A Landau-level droplet of nine spin-polarized fermions at L = 50 with second-level Coulomb repulsion: bounds from smaller clusters

Nine spin-polarized fermions in the plane are restricted to one Landau level, with orbitals of angular momentum 0, 1, 2, … and total angular momentum L = 50, which leaves 123 states. A pair of relative angular momentum m (odd) has the energy V_m = [(2m − 1)!!/(2m)!!] (8m − 3)(8m − 11)/[16(2m − 1)(2m − 3)], which is 1/r in the n = 1 level, scaled. Bound the least interaction energy E.

Bounds are rounded outwards (lower ones down, upper ones up), the certificate's constant down, and the first term of each S(x) up. Gaps come from the printed numbers.

The energy is Σ V_m n_m, where n_m ≥ 0 is the mean number of pairs with that m, so conditions on the n_m bound it from below. The m of the 36 pairs sum to 9/2 times the part of L that isn't in the centre of mass, so Σ m n_m ≤ 9·50/2 = 225, a mean m ≤ 25/4. The optimum, on the convex hull of V_m, is n₅ = 13.5 and n₇ = 22.5, with V₅ = 1073/4096 and V₇ ≈ 0.21835, so E ≥ 13.5·(1073/4096) + 22.5·0.21835 → 8.44.

The guiding-centre structure factor at wave number √x is a mean square. Averaged over directions, that says S(x) = 4.5 exp(x/2) + Σ n_m L_m(x) ≥ 0, with Laguerre's L_m. With the first term rounded up, that optimum has S(0.5) ≈ 5.78 + 13.5·(−0.446) + 22.5·(−0.518) ≈ −11.9. Imposing it at 19 points up to x = 5 gives 10.09, at n₁ ≈ 9.52, n₅ ≈ 10.66, n₉ ≈ 5.92 and n₁₁ ≈ 9.90 (rounded afterwards). The rounded certificate is V_m ≥ 0.4189 − 0.0184 m + 0.141 L_m(0.5) + 0.000685 L_m(5) for m = 1, 3, …, 49, so E ≥ 36·0.4189 − 0.0184·225 − 0.141·5.78 − 0.000685·54.83 ≥ 10.08. The unrounded certificate, which isn't printed, proves the stronger 10.09.

Clusters give another bound. Let e_k(M) be the least energy of k particles with angular momentum M. Any k of the nine have the same energy per pair as the whole, and a mean internal M ≤ 50(k − 1)/8, so the lower convex hull of e_k over all M ≤ 50 bounds that energy. Only M near the mean are listed, but the hull also takes in the others, bounded by diagonalization or by the hull for k − 1.
k = 3, mean M ≤ 25/2: for M = 8 to 17, e₃ ≥ 0.9849, 0.8801, 0.8801, 0.8495, 0.7437, 0.7437, 0.7316, 0.6518, 0.6518, 0.6419. The hull rests on M = 12 and 15, so E ≥ (36/3)·[(5/6)·0.7437 + (1/6)·0.6518] ≥ 8.74.
k = 4, mean M ≤ 75/4: for M = 14 to 23, e₄ ≥ 1.8069, 1.8069, 1.7238, 1.6782, 1.5858, 1.5858, 1.5417, 1.5102, 1.4134, 1.4134. The hull rests on M = 18 and 22, so E ≥ (36/6)·[(13/16)·1.5858 + (3/16)·1.4134] ≥ 9.32.
k = 5, mean M ≤ 25: for M = 20 to 30, e₅ ≥ 2.9936, 2.9936, 2.9096, 2.8179, 2.7761, 2.697, 2.6742, 2.6184, 2.5606, 2.5345, 2.4551. The hull rests on M = 25, so E ≥ (36/10)·2.697 ≥ 9.70.

From above, the best single configuration, in the orbitals 0, 1, 4, 5, 6, 7, 8, 9, 10, has n₁, n₃, …, n₁₅ ≈ 7.73, 7.36, 5.70, 4.09, 3.05, 2.67, 2.49, 1.65 and, from all its unrounded n_m, E ≤ 10.48. Diagonalization gives 7.55, 6.40, 6.35, 4.75, 3.53, 2.59, 1.88, 1.48 and E ≤ 10.35.
bound | largest matrix | E ≥ | gap/10.35 | time
pairs | 1 | 8.44 | 18% | –
pairs and S(x) | 1 | 10.09 | 2.5% | 20 ms
k = 3 | 24 | 8.74 | 16% | 20 ms
k = 4 | 150 | 9.32 | 10% | 40 ms
k = 5 | 540 | 9.70 | 6.3% | 0.3 s

For L = 47 to 52, the best of these methods, rerun at each L (reaching k = 8, 5, 5, 5, 5 and 5, with clusters capped at 1,600 states), put E in [10.50, 10.69], [10.26, 10.57], [10.17, 10.45], [10.09, 10.35], [10.01, 10.28], [9.92, 10.17].